CH₃ torsion in 2-methyl-1,2,3-triazole: the A–E splitting

The CH₃ group of 2-methyl-1,2,3-triazole (SMILES Cn1nccn1) turns about its C–N bond. In cm⁻¹, on 2π-periodic functions,

H = −5.52 d²/dφ² + V, V = 19(1 − cos 6φ)/2.

V was fitted to MP2/def2-TZVP energies along a relaxed scan, and F = 5.52 comes from the reduced moment of inertia; the rounded numbers define H.

H mixes the waves exp(imφ) only within a class of m modulo 6. Let E_A and E_E be the lowest levels for m ≡ 0 and m ≡ 1, and bound δ = E_E − E_A. All claims are about this model, not about experiment.

Bounds, including derived ones and any figure marked "at least", are rounded outwards (lower ones down, upper ones up). Widths and ratios come from the printed numbers.

With c = cos 6φ, V = 9.5 − 9.5c ≥ 0. The positive function exp(bc) has local energy Hψ/ψ = V + 198.72(bc − b²(1 − c²)). At b = 0.0474 that is 9.053524 − 0.080672c + 0.4464761c², least at c = 0.090, so by Barta's inequality both levels are at least 9.049.

In plane waves the diagonal is 5.52m² + 9.5, and m is coupled to m ± 6 by −4.75. For E_E keep the 3 waves m = −5, 1, 7, whose diagonal entries are 147.5, 15.02, 279.98. The lowest eigenvector of this block is about (0.036, 0.999, 0.018), and gives E_E ≤ 14.764947.

Since V ≥ 0 and E_E ≤ 14.8, on the omitted waves H − E_E is at least the diagonal matrix 5.52m² − 14.8, which is 653.12 at m = −11 and 918.08 at m = 13, and larger beyond. Eliminating them (a Schur complement) therefore takes at most Σₘ H_am H_mb/(5.52m² − 14.8) from the block, as a matrix in a and b. The corners lose 4.75²/653.12 = 0.034546 at m = −5 and 4.75²/918.08 = 0.024576 at m = 7. With 14.764894 subtracted from its diagonal, the lowered block has the positive pivots 132.7, 0.08508, 1.4×10⁻⁵. So E_E ≥ 14.764894.

Keeping more waves of least |m| in each class gives:

waves | E_A | E_E | δ | width/final δ | time
1 | [9.26, 9.50] | [14.74, 15.03] | [5.24, 5.77] | 0.097 | 2 ms
3 | [9.273147, 9.273181] | [14.764894, 14.764947] | [5.491713, 5.491800] | 1.6×10⁻⁵ | 8 ms
5 | [9.273148, 9.273149] | [14.764894, 14.764895] | [5.491745, 5.491747] | 3.6×10⁻⁷ | 10 ms

Barta's bound misses E_A by 0.22, or 0.040 times δ, and the Schur bound overtakes it with 1 wave. The two levels' brackets separate with 1 wave. For 2-methyl-1,2,3-triazole the splitting is 164.63 to 164.64 GHz, 0.995 of the free rotor's value 5.52 cm⁻¹.

Changing one thing at a time:

change | waves | E_A | δ | lower end/5.491745
CD₃ (F = 2.93) | 5 | [9.0737, 9.0738] | [2.877, 2.878] | 0.524
CT₃ (F = 2.06) | 5 | [8.8958, 8.8959] | [1.986, 1.987] | 0.362
coefficient 19 lowered to 16 | 5 | [7.8390, 7.8391] | [5.499, 5.500] | 1.00
coefficient 19 raised to 22 | 5 | [10.695, 10.696] | [5.482, 5.483] | 0.998

Second-order perturbation theory in the coupling 4.75 gives 5.52 − (4.75²/5.52)(1/24 + 1/48 − 2/36) = 5.491615, which is too low by at least 0.00012.

Gaps and ratios use the printed bounds unless stated. Intermediate decimals and uncertified values are each rounded from full precision. The final splitting is the row with 5 waves.